Ising ring of seven spins with a mode that reaches one spin

With Pauli matrices X, Y, Z, and no cut-off on the quanta, whose energy is the unit,
H = h + a†a + gV(a + a†), g = 1,
h = Z₁ + Z₂ + Z₃ + Z₄ + Z₅ + Z₆ + Z₇ − 0.5(Z₁Z₂ + Z₁Z₇ + Z₂Z₃ + Z₃Z₄ + Z₄Z₅ + Z₅Z₆ + Z₆Z₇),
V = X₅.
Enclose the lowest energy E.

Bounds, which may include a small safety margin, are rounded outwards (lower ones down, upper ones up). Gaps come from the printed numbers.

h has the lowest level −10.500. With |A|² = A†A, dropping |a + gV|² leaves h − V² ≥ −11.500, where
V² = 1.
The bound ignores the commutators
C = [h, V] = 2iY₅ − i(Z₄Y₅ + Y₅Z₆),
D = [V, C] = −4Z₅ + 2(Z₄Z₅ + Z₅Z₆),
C†C = 6 − 4(Z₄ + Z₆) + 2Z₄Z₆.

Eigenstates have ⟨[H, Va]⟩ = ⟨(C − V)a − gV²⟩ = 0. Adding cg times this and its adjoint turns the square into |a + g(1 − c)V − gcC|², and leaves h − g²[(1 + c²)V² − c(1 − c)D + c²C†C]. Its lowest level, a lower bound on E for any c, is at least −11.163 at c = 0.05, −10.951 at 0.1, −10.863 at 0.15, −10.901 at 0.2 and −11.063 at 0.25 (near the best of eleven values tried, 50 ms in all). For c = 0.15 the operator is
h − 1.0225V² + 0.1275D − 0.0225C†C = −1.1575 + Z₁ + Z₂ + Z₃ + Z₇ + 1.09(Z₄ + Z₆) + 0.49Z₅ − 0.5(Z₁Z₂ + Z₁Z₇ + Z₂Z₃ + Z₃Z₄ + Z₆Z₇) − 0.245(Z₄Z₅ + Z₅Z₆) − 0.045Z₄Z₆.

The adiabatic bound works with the coordinate q = (a + a†)/2 instead. The zero-point energy of an oscillator of frequency κ gives a†a ≥ (1 − κ²)q² − (1 − κ)/2, and what is left can be minimized at each q. The lowest level of h + 2qV is concave in q, so it lies above its chords, and its slope is at most 2 in size. At q = 0, ±0.2, …, ±1.2 it is at least −10.501, −10.54, −10.655, −10.833, −11.062, −11.329, −11.625. With κ = 0.45 the worst piece is −10.146 − 1.145q + 0.7975q² − 0.275, at q ≈ 0.718, so E ≥ −10.832. A finer and wider grid gives −10.827 at κ = 0.45, and a coherent state at q = 0 gives E ≤ −10.499.

Ritz gives −10.692 with 1 quantum, −10.730 with 2 and −10.74322 with 4. From below, E ≥ x if every 128×128 pivot Fₙ = h + n − x − (n + 1)g²VFₙ₊₁⁻¹V is positive, where a completed square shows Fₙ ≥ n/2 for large n. With that and Ritz at 19 quanta, E is in [−10.7436532, −10.7436531] (0.2 s). Relative to the shift from h's level (≈ 0.244) the gaps are 310% (square), 49% (commutator) and 34% (adiabatic).

uncertified means | h | D | C†C
lowest level at c = 0 | −10.50 | 8.00 | 16.00
at c = 0.15 | −10.50 | 8.00 | 16.00
Ritz state, with ⟨a†a⟩ ≈ 0.14 | −10.27 | 7.09 | 16.00

As g varies, with the lower bounds on the left:
g | square | commutator (c) | adiabatic (κ) | E | coherent state
0.25 | −10.563 | −10.523 (0.15) | −10.519 (0.97) | [−10.513, −10.512] | −10.499
0.5 | −10.750 | −10.591 (0.15) | −10.572 (0.88) | [−10.553, −10.552] | −10.499
0.75 | −11.063 | −10.704 (0.15) | −10.660 (0.7) | [−10.625, −10.624] | −10.499
1 | −11.500 | −10.863 (0.15) | −10.827 (0.45) | [−10.744, −10.743] | −10.499
1.5 | −12.750 | −11.513 (0.1) | −11.662 (0.15) | [−11.315, −11.314] | −11.193
2 | −14.500 | −13.151 (0.05) | −13.235 (0.05) | [−12.771, −12.770] | −12.748